Moment hierarchy for the spin-3/2 Heisenberg model on a bond-depleted checkerboard lattice, J = (1, 1, 0.5)

Spins 3/2 sit on an infinite checkerboard lattice with 1/6 of its bonds removed. Its 2D cell has eight sites (A1 to A8), and A7(−1,−1) is A7 shifted by (−1,−1) cells. Each cell's 20 bonds form three symmetry classes:
class 1, J₁ = 1: A1–A2, A1–A3, A2–A6, A3–A6, A4–A7(−1,−1), A4–A8, A5–A7, A5–A8(1,1) (making squares)
class 2, J₂ = 1: A1–A4, A2–A7(0,−1), A3–A8(0,1), A5–A6 (making dimers)
class 3, J₃ = 0.5: A1–A8, A1–A8(0,1), A2–A4, A2–A4(1,0), A3–A5, A3–A5(−1,0), A6–A7, A6–A7(0,−1) (making chains)
H = Σ J Sᵢ·Sⱼ counts each bond once, with ħ = 1. Bound the ground-state energy per site, e.

Bounds and proved ranges are rounded outwards (lower ends down, upper ends up). Gaps and percentages come from the printed numbers.

Let c₁, c₂, c₃ be the means of ⟨S·S⟩ over each class. Then e = c₁ + 0.5 c₂ + 0.5 c₃. Squares give a first bound. Their four-spin terms cancel by S×S = iS, and an unbonded pair is given its extreme S·S.
Let S be A1's spin, and L₁ the sum over A2, A3, L₂ the spin of A4 and L₃ the sum over A8, A8(0,1). For U = −5.13 S − 1.5 L₁ − 1.4 L₂ − 0.53 L₃ + iS×(L₁ + 0.93 L₂ + 0.35 L₃) and V = 7.7 + S·(L₁ + 0.93 L₂ + 0.35 L₃),
  0 ≤ U†·U + V² = 157.978375 + 37.05 S·L₁ + 34.7589 S·L₂ + 13.9253 S·L₃ + 6L₁² + 11.175 L₁·L₂ + 4.215 L₁·L₃ + 5.203375 L₂² + 3.92525 L₂·L₃ + 0.740275 L₃².
On average S·L₁ = 2c₁, S·L₂ = c₂, S·L₃ = 2c₃, L₁² ≤ 12, L₁·L₂ ≤ 2.25 + c₃, L₁·L₃ ≤ 6.75 + c₂, L₂² = 3.75, L₂·L₃ ≤ 2.25 + c₁ and L₃² ≤ 12, so 78.02525 c₁ + 38.9739 c₂ + 39.0256 c₃ ≥ −51328183/160000.
Multiplying by 0.01282 gives e ≥ −4.11268 + R, with the remainder R = −0.00029 c₁ + 0.00036 c₂ − 0.00031 c₃ (rounded away from zero). Since c₁ ≤ 9/4, c₂ ≥ −15/4 and c₃ ≤ 9/4, R ≥ −0.0027. So e ≥ −4.1154.

Any state bounds e from above. These repeat a unit along the given cell vectors, perhaps with commuting or disjoint gates on top, so that interval arithmetic can evaluate them on the infinite lattice.
optimized unit | repeated by | e ≤
16 unentangled spins | (1,0) (0,2) | −2.5184
16 spins with 40 commuting gates exp(−iθSᶻSᶻ), one a bond, in local axes | (1,0) (0,2) | −2.9106
one 8-site cluster | (1,0) (0,1) | −3.0262
one 8-site cluster joined by three 2-site gates | (1,0) (0,1) | −3.0560

The matrix ⟨P†Q⟩ over any list of operators is positive semidefinite in every state. A ground state averaged over symmetries keeps its energy, so entries can be equated under translations and 8 point operations, and many vanish or coincide by spin symmetries and time reversal. Optimizing over the remaining entries, or moments, is a semidefinite program, whose dual certificate is verified in interval arithmetic. The list is centred on A1, with 1 included, and reach is the sum of an operator's sites' distances from the centre, in bonds. For example, with A1, A2, A4 as sites 0 to 2, the matrix's real part, summed over components, includes
P \ Q | S₀ | S₁ | S₂ | iS₀×S₁ | iS₀×S₂
S₀ | 15/4 | c₁ | c₂ | −c₁ | −c₂
S₁ | c₁ | 15/4 | c₃ | c₁ | 0
S₂ | c₂ | c₃ | 15/4 | 0 | c₂
iS₀×S₁ | −c₁ | c₁ | 0 | 225/16 − c₁ − ⟨(S₀·S₁)²⟩ | (15/4)c₃ − Re⟨(S₀·S₁)(S₀·S₂)⟩
iS₀×S₂ | −c₂ | 0 | c₂ | (15/4)c₃ − Re⟨(S₀·S₁)(S₀·S₂)⟩ | 225/16 − c₂ − ⟨(S₀·S₂)²⟩

rung | operators added (how many) | moments | e ≥ | relative gap to −3.0560 | uncertified c₁, c₂, c₃ | seconds
1 | Sᵢ to reach 1 (6) | 10 | −4.2188 | 38% | −3.28, −0.94, −0.93 | <0.1
2 | Sᵢ to reach 2 (18) | 40 | −4.2188 | 38% | −3.28, −0.94, −0.94 | <0.1
3 | Sᵢ·Sⱼ on bonds to reach 3 (22) | 145 | −4.2188 | 38% | −3.28, −0.94, −0.94 | <0.1
4 | Sᵢ×Sⱼ on bonds to reach 4 (30) | 413 | −3.3374 | 9.2% | −2.60, −1.20, −0.28 | <0.1
5 | rank-2 SᵢSⱼ on bonds to reach 3 (22) | 413 | −3.3374 | 9.2% | −2.60, −1.20, −0.28 | <0.1
6 | products of spins two steps apart to reach 2 (57) | 1182 | −3.3103 | 8.3% | −2.59, −1.21, −0.23 | 0.6
7 | three-spin products to reach 2 (40) | 1310 | −3.2675 | 6.9% | −2.61, −1.03, −0.29 | 0.7
8 | Sᵢ to reach 3 (40); Sᵢ·Sⱼ on bonds to reach 4 (30); Sᵢ×Sⱼ on bonds to reach 6 (78); rank-2 SᵢSⱼ on bonds to reach 4 (30); three-spin products to reach 3 (100) | 4468 | −3.2326 | 5.8% | −2.62, −1.06, −0.17 | 25
Rank 2 is the symmetric traceless part of the tensor product, and pairs two steps apart get all three products. Three-spin products live on connected triples, as Sᵢ(Sⱼ·Sₖ) and Sᵢ·(Sⱼ×Sₖ). The levels of a two-arm star require 2c₁ ≥ −6, but rungs 1, 2 and 3 have −6.56, −6.56 and −6.56. Rung 4 has −5.20.

Starting from rung 7's −3.2675, each group of operators is either dropped or extended by one shell, and the extensions' gains were used to choose rung 8:
operators | e ≥ if dropped | next reach (how many) | moments | e ≥ if extended
Sᵢ | −3.3261 | 3 (40) | 1655 | −3.2610
Sᵢ·Sⱼ on bonds | −3.2891 | 4 (30) | 1429 | −3.2673
Sᵢ×Sⱼ on bonds | −3.3362 | 5 (60) | 2142 | −3.2527
rank-2 SᵢSⱼ on bonds | −3.2675 | 4 (30) | 1429 | −3.2675
products of spins two steps apart | −3.2911 | 3 (105) | 2010 | −3.2622
three-spin products | −3.3103 | 3 (100) | 2417 | −3.2481
Dropping Sᵢ×Sⱼ on bonds costs most, 0.0687 or 32% of that rung's gap. Of the extensions that were run, that of three-spin products gains most, 0.0194 or 9.2% of that rung's gap.

Rung 8 raises the −4.1154 worked out above to −3.2326, with a separate certificate that isn't printed. So −3.2326 ≤ e ≤ −3.0560, which is 0.5376 to 0.7142 below the unentangled state's −2.5184. Minimizing and maximizing a mean under rung 7 and e ≤ −3.0560 bounds it too.
symmetry-averaged mean | rung 8, uncertified | best trial state | proved range
c₁ | −2.617 | −2.758 | −2.993 to −1.762
c₂ | −1.059 | −1.514 | −2.684 to 1.074
c₃ | −0.173 | 0.919 | −1.860 to 1.644
S·S on A1–A5(−1,0) (2 steps) | 0.968 | not run | −1.525 to 2.156
S·S on A1–A6 (2 steps) | 1.878 | not run | ≥ 0.588
S·S on A1–A6(−1,0) (3 steps) | −0.571 | not run | −2.737 to 1.867
S·S on A1–A7 (3 steps) | −0.747 | not run | not run
S·S on A1–A4(1,1) (4 steps) | 0.711 | not run | not run

At other values of the spin S, rung 7 and a state with commuting gates, its repeating unit and angles chosen afresh for each row, give these bounds, beside the rung's uncertified means, all divided by S²:
S | e/S² ≥ | e/S² ≤ | relative gap | c₁ | c₂ | c₃ | S·S on A1–A5(−1,0)
1/2 | −2.0965 | −1.6932 | 24% | −1.82 | −0.44 | −0.11 | 0.31
1 | −1.6210 | −1.3862 | 17% | −1.30 | −0.53 | −0.10 | 0.45
2 | −1.3685 | −1.2486 | 9.6% | −1.09 | −0.41 | −0.15 | 0.54
5/2 | −1.3186 | −1.2221 | 7.9% | −1.05 | −0.39 | −0.16 | 0.56
3 | −1.2855 | −1.2046 | 6.7% | −1.02 | −0.37 | −0.17 | 0.58